Two bosons and an impurity in a one-dimensional trap

Two identical bosons A of mass 4 and an atom B of mass 1 move on a continuous line, each in a harmonic trap with ħ = ω = 1. Pairs repel by gδ(x − x′), with g(AA) = 5 and g(AB) = 2. E is the lowest level of even parity of the internal motion, without the centre of mass's ½.

Bounds are rounded outwards (lower ones down, upper ones up). Gaps come from the printed numbers.

In mass-scaled coordinates this is a plane oscillator, where a pair of reduced mass μ makes a δ line of strength γ = g√μ: 5√2 = 7.0711 for AA and 2√(4/5) = 1.7889 for AB. Each ordering fills a wedge of angle φ, with cos²φ = 2 × (4/5)/4² = 1/10 (71.57°) for AAB and cos²φ = (4/5) × (4/5)/1² = 16/25 (36.87°) for ABA. Free levels are 1, 3, 3, 5, 5, 5, 7, 7, …, and hard cores on all three pairs give 1 + 180°/71.57° in AAB, so 1 ≤ E ≤ 3.516.

In the free state with (0, 0) quanta along and across AA, √π V = 7.0711 + 2 × 1.7889 ≈ 10.649, so first order estimates 1 + 10.649/√π = 7.008, beyond even the hard-core value.

Weinstein weakens each line by letting it act on only n Hermite modes. With G their free resolvent, each negative eigenvalue of 1/γ + G(ε) is a level lifted above ε. Take ε = 2.31 and the mode exp(−x²/2), which leaves 1.81 for the motion across. On one line G = Γ(−0.655)/2Γ(−0.155) = 0.27371. Between lines √π G = Σⱼ C(2j, j) 4⁻ʲ cos²ʲφ/(2j + 1 − ε):
AA and AB: −1/1.31 + (1/20)/0.69 + (3/800)/2.69 + (1/3200)/4.69 + 2.73×10⁻⁵/6.69 + …, so the whole series gives G = −0.38897
AB and the other AB: −1/1.31 + (8/25)/0.69 + (96/625)/2.69 + (256/3125)/4.69 + 0.0459/6.69 + …, so G = −0.11968.
On AA and the normalized sum of the AB modes (whose coupling to AA gains √2), 1/γ + G = [[0.14142 + 0.27371, −0.55009], [−0.55009, 0.55902 + 0.27371 − 0.11968]], with eigenvalues −0.0058 and 1.13. Of one free level under 2.31, none can stay, so E ≥ 2.31. At 2.36, [[0.465, −0.523], [−0.523, 0.800]] lifts zero of one, too few.

Rayleigh–Ritz with polynomials in each wedge's polar coordinates gives upper bounds. Gaps are relative to the shift from 1, about 1.84.
n | trial functions | lower | upper | gap | time
1 | 6 | 2.31 | 3.02 | 39% | 40 ms
2 | 15 | 2.799 | 2.846 | 2.6% | 50 ms
4 | 45 | 2.8371 | 2.8433 | 0.34% | 60 ms
8 | 91 | 2.8419 | 2.8433 | 0.076% | 80 ms
16 | 191 | 2.84291 | 2.84330 | 0.021% | 0.19 s
32 | 305 | 2.84317 | 2.84330 | 0.0071% | 0.55 s
So 2.84317 ≤ E ≤ 2.84330. Eight modes give 1.892 without AA (whose trial ⟨V⟩ is 0.155) and 1.850 without AB (whose trial ⟨V⟩ is 0.426).

The same methods enclose the other low levels of this symmetry.
level | free | bounds (lower at n = 8) | all cores hard
second | 3 | [4.37625, 4.37664] | 3 + 180°/71.57° ≈ 5.515 in AAB
third | 3 | [4.7410, 4.7455] | 1 + 180°/36.87° ≈ 5.882 in ABA
fourth | 5 | [5.794515, 5.794526] | 1 + 360°/71.57° ≈ 6.030 in AAB
fifth | 5 | [6.2917, 6.2930] | 5 + 180°/71.57° ≈ 7.515 in AAB
sixth | 5 | [6.6537, 6.6632] | 3 + 180°/36.87° ≈ 7.882 in ABA

Scaling all couplings:
g(AA), g(AB) | lower at n = 16 | upper
0.5, 0.2 | 1.488674 | 1.488713
2.5, 1 | 2.39727 | 2.39767
10, 4 | 3.16926 | 3.16949
50, 20 | 3.449961 | 3.450009